Quantum energy of scalar vibrations on a two-dimensional net with coordination 2, 3 and 5 at T = 1/2

The infinite net has sites A to E in each cell (r₁,r₂). The bonds are A–A(0,1), A–B, A–C, A–C(0,−1), B–D, B–D(0,−1), C–C(0,1), C–E(−1,0), D–E and their translates, where a bare letter means cell 0. Each site has one displacement u, with mass 1 on A, B, D, E and 4 on C. Bonds have energy ½κ(u − u′)², with κ = 1 on every bond. With ħ and Boltzmann's constant 1, bound W, the excess of the quantum over the classical mean energy per mode.

Bounds are rounded outwards (lower ones down, upper ones up), and the gaps between them come from the printed numbers.

W is the mean of g = T(y coth y − 1), y = √x, over the eigenvalues x = ω² of D, the matrix of force constants with each row divided by the mass of its site. As a sum of 2Tx/(x + ν²) over Matsubara frequencies ν, g(x) has derivatives of alternating sign. The absolute entries of D map the site weights (3, 1, 1, 1, 1) to (24, 8, 7/2, 6, 4), at most 8 times as much, so x ≤ 8.

Site A has two springs to mass 4 and three springs to mass 1, so Dᵢᵢ = 5 and (D²)ᵢᵢ = 5² + 2×1/4 + 3×1 = 57/2.
Each of the two sites B and D has three springs to mass 1, so Dᵢᵢ = 3 and (D²)ᵢᵢ = 3² + 3×1 = 12.
Site C has two springs to mass 4 and three springs to mass 1, so Dᵢᵢ = 5/4 and (D²)ᵢᵢ = (5/4)² + 2×1/16 + 3×1/4 = 39/16.
Site E has one spring to mass 4 and one spring to mass 1, so Dᵢᵢ = 2 and (D²)ᵢᵢ = 2² + 1/4 + 1 = 21/4.

For k = 0, 1, …, the moments mₖ = ⟨xᵏ⟩ begin 1, 57/20, 963/80, 19479/320, 434643/1280, 10304227/5120, 50887689/4096. The means of (8 − x)xᵏ begin 103/20, 861/80, 11337/320, 37737/256, 3604349/5120, 75296819/20480.

A Gauss, Radau or Lobatto rule replaces the spectrum by a few weighted nodes with the same moments up to order K, fixing none, one or both ends of x's range as nodes. The others are the roots of a polynomial that is orthogonal under the weight which vanishes at those ends. The rule integrates a Hermite interpolant of g, whose remainder has one sign, so rules with a node at 0 give lower bounds and the others upper bounds.
K = 1: Lobatto gives (103/160) g(0) + (57/160) g(8), so W ≥ 0.329.
   Gauss gives g(57/20), so W ≤ 0.404.
K = 2: Radau gives (174/535) g(0) + (361/535) g(321/76), so W ≥ 0.3791.
   Radau gives 0.8714 g(861/412) + 0.12862 g(8) ≈ 0.2682 + 0.1189, so W ≤ 0.3871.
K = 3: Lobatto gives 0.2351 g(0) + 0.69442 g(3.2918) + 0.07051 g(8) ≈ 0 + 0.31711 + 0.06516, so W ≥ 0.3822.
   Gauss, from the roots of 4176x² − 28336x + 30489, gives 0.63226 g(1.3410) + 0.367740 g(5.44444) ≈ 0.13010 + 0.25331, so W ≤ 0.3835.
K = 4: Radau, from the roots of 40652x² − 334243x + 543469, gives 0.147616 g(0) + 0.600240 g(2.23174) + 0.252144 g(5.99032) ≈ 0 + 0.19582 + 0.18714, so W ≥ 0.38296.
   Radau, from the roots of 284260x² − 1612233x + 1413759, gives 0.530903 g(1.08412) + 0.433221 g(4.58756) + 0.035876 g(8) ≈ 0.089640 + 0.260315 + 0.033154, so W ≤ 0.38311.

Gaps are relative to the last row's midpoint, W ≈ 0.383.
K | W ≥ | W ≤ | gap/W
5 | 0.383020 | 0.383042 | 0.0057%
6 | 0.3830331 | 0.3830360 | 0.00076%
7 | 0.38303413 | 0.38303455 | 0.00011%
8 | 0.383034381 | 0.383034434 | 1.4×10⁻⁵%
These rules and 20 exact moments took 0.09 s. The Wigner–Kirkwood series begins 19/40 − 107/800 + 6493/100800 − 144881/4032000 ≈ 0.3697. Over a range of T, K = 8 gives:
T | W ≥ | W ≤
2 | 0.116720 | 0.116721
1 | 0.222549 | 0.222550
1/2 | 0.383034 | 0.383035
1/4 | 0.548253 | 0.548297
1/8 | 0.6600 | 0.6613

Taking diagonal elements on A alone, with moments 1, 5, 57/2, 345/2, 34745/32, 898637/128, …, bounds its kinetic energy per coordinate: 0.564718410 ≤ ⟨p²/2m⟩ ≤ 0.564718429, where classically it is 1/4.